A parabolic quantum dot with Rashba coupling and an exchange field

An electron in the continuum plane has H = ½π² + ½r² + 0.25(σ_xπ_y − σ_yπ_x) − 0.25σ_z, with π = p, Pauli matrices σ and ħ = m = e = 1. Enclose E, the lowest level with J = L_z + σ_z/2 = −1/2.

Bounds, including intermediate ones, are rounded outwards (lower ones down, upper ones up). Relative gaps and percentages come from the printed numbers.

With n₊ and n₋ circular quanta, L_z = n₊ − n₋ and the energy is 1 + n₊ + n₋ − 0.25σ_z. The coupling raises n₊ while turning ↑ to ↓, with the squared element 0.0625(n₊ + 1), and raises n₋ while turning ↓ to ↑, with 0.0625(n₋ + 1). The sector is a chain with energies aᵢ and bonds bᵢ from i to i + 1:
i | n₊, n₋, spin | aᵢ | bᵢ²
0 | 0, 0, ↓ | 1.25 | 0.0625
1 | 0, 1, ↑ | 1.75 | 0.0625
2 | 1, 1, ↓ | 3.25 | 0.125
3 | 1, 2, ↑ | 3.75 | 0.125
4 | 2, 2, ↓ | 5.25 | 0.1875
5 | 2, 3, ↑ | 5.75 | 0.1875
6 | 3, 3, ↓ | 7.25 | 0.25

Read as a gauge field, the coupling costs 0.0625, and the diamagnetic inequality gives H ≥ 1 − 0.0625 − 0.25 = 0.6875.

Cutting the chain gives upper bounds. For lower bounds, Cauchy–Schwarz trades each bond b of the tail for shifts −w and −b²/w of its two sites. If the tail then stays above ε, there are at most as many levels below ε as negative pivots dᵢ = aᵢ − ε − bᵢ²/dᵢ₊₁.

Keep 3 sites, with w alternating between 0.049 and 0.032 from b₂ on. Site 3 becomes 3.75 − 0.032 − 0.125/0.049 ≥ 1.16697, and site 4 becomes 5.25 − 0.049 − 0.125/0.032 ≥ 1.29475. Every two sites these rise by 0.72 and 0.047. At ε = 1.14183:
  d₂ = 2.10817 − 0.049 ≈ 2.05917
  d₁ = 0.60817 − 0.0625/2.05917 ≈ 0.57781796
  d₀ = 0.10817 − 0.0625/0.57781796 ≈ 0.0000044
With no negative pivots, E ≥ 1.14183. The plain cut at ε = 1.14195 has
  d₂ = 2.10805
  d₁ = 0.60805 − 0.0625/2.10805 ≈ 0.5784017
  d₀ = 0.10805 − 0.0625/0.5784017 ≈ −0.0000064
With one negative pivot, E ≤ 1.14195.

Keep 5 sites, with w alternating between 0.041 and 0.032 from b₄ on. Site 5 becomes 5.75 − 0.032 − 0.1875/0.041 ≥ 1.144829268, and site 6 becomes 7.25 − 0.041 − 0.1875/0.032 ≥ 1.349625000. Every two sites these rise by 0.48 and 0.047. At ε = 1.141834900:
  d₄ = 4.1081651 − 0.041 ≈ 4.0671651
  d₃ = 2.6081651 − 0.125/4.0671651 ≈ 2.577431162
  d₂ = 2.1081651 − 0.125/2.577431162 ≈ 2.0596671995
  d₁ = 0.6081651 − 0.0625/2.0596671995 ≈ 0.57782039188
  d₀ = 0.1081651 − 0.0625/0.57782039188 ≈ 0.00000000081
With no negative pivots, E ≥ 1.141834900. The plain cut at ε = 1.141834915 has
  d₄ = 4.108165085
  d₃ = 2.608165085 − 0.125/4.1081651 ≈ 2.57773788
  d₂ = 2.108165085 − 0.125/2.57773788 ≈ 2.059672955
  d₁ = 0.608165085 − 0.0625/2.059672955 ≈ 0.5778204617
  d₀ = 0.108165085 − 0.0625/0.5778204617 ≈ −0.0000000011
With one negative pivot, E ≤ 1.141834915.

In exact arithmetic, with gaps relative to the oscillator energy 1:
sites | first w | lower | upper | relative gap | seconds
1 | 0.11 | 1.13 | 1.26 | 0.13 | 0.03
2 | 0.032 | 1.1415 | 1.1465 | 0.0050 | 0.04
3 | 0.049 | 1.14183 | 1.14195 | 1.2e-4 | 0.04
4 | 0.032 | 1.1418348 | 1.1418363 | 1.5e-6 | 0.04
5 | 0.041 | 1.141834900 | 1.141834915 | 1.5e-8 | 0.04

The eigenstate's weights on sites 0 to 4 are about 0.8403, 0.1573, 0.0023, 4.4e-5 and 3.3e-7 (uncertified). They give ⟨σ_z⟩ ≈ −0.685. Second-order perturbation theory from site 0 gives 1.25 − 0.0625/0.5 ≈ 1.1250, which is below the best lower bound by 1.7% of 1.

The lowest level at six values of J:
J | without the coupling | lower | upper
3/2 | 1.75 | 1.66934 | 1.66935
1/2 | 0.75 | 0.70861 | 0.70862
−1/2 | 1.25 | 1.14183 | 1.14184
−3/2 | 2.25 | 2.06058 | 2.06059
−5/2 | 3.25 | 2.99262 | 2.99263
−7/2 | 4.25 | 3.93300 | 3.93301
Of these, J = 1/2 is the lowest. Any other J has n₊ ≥ 2 or n₋ ≥ 4, so its quanta carry at least 2. Completing squares with a share 0.2 of that energy absorbs the coupling, and leaves at least 1 + 0.8·2 + min(−0.25 − 0.0625/0.2, 0.25 − 0.0625/0.2) ≥ 2.037, so J = 1/2 is the ground state.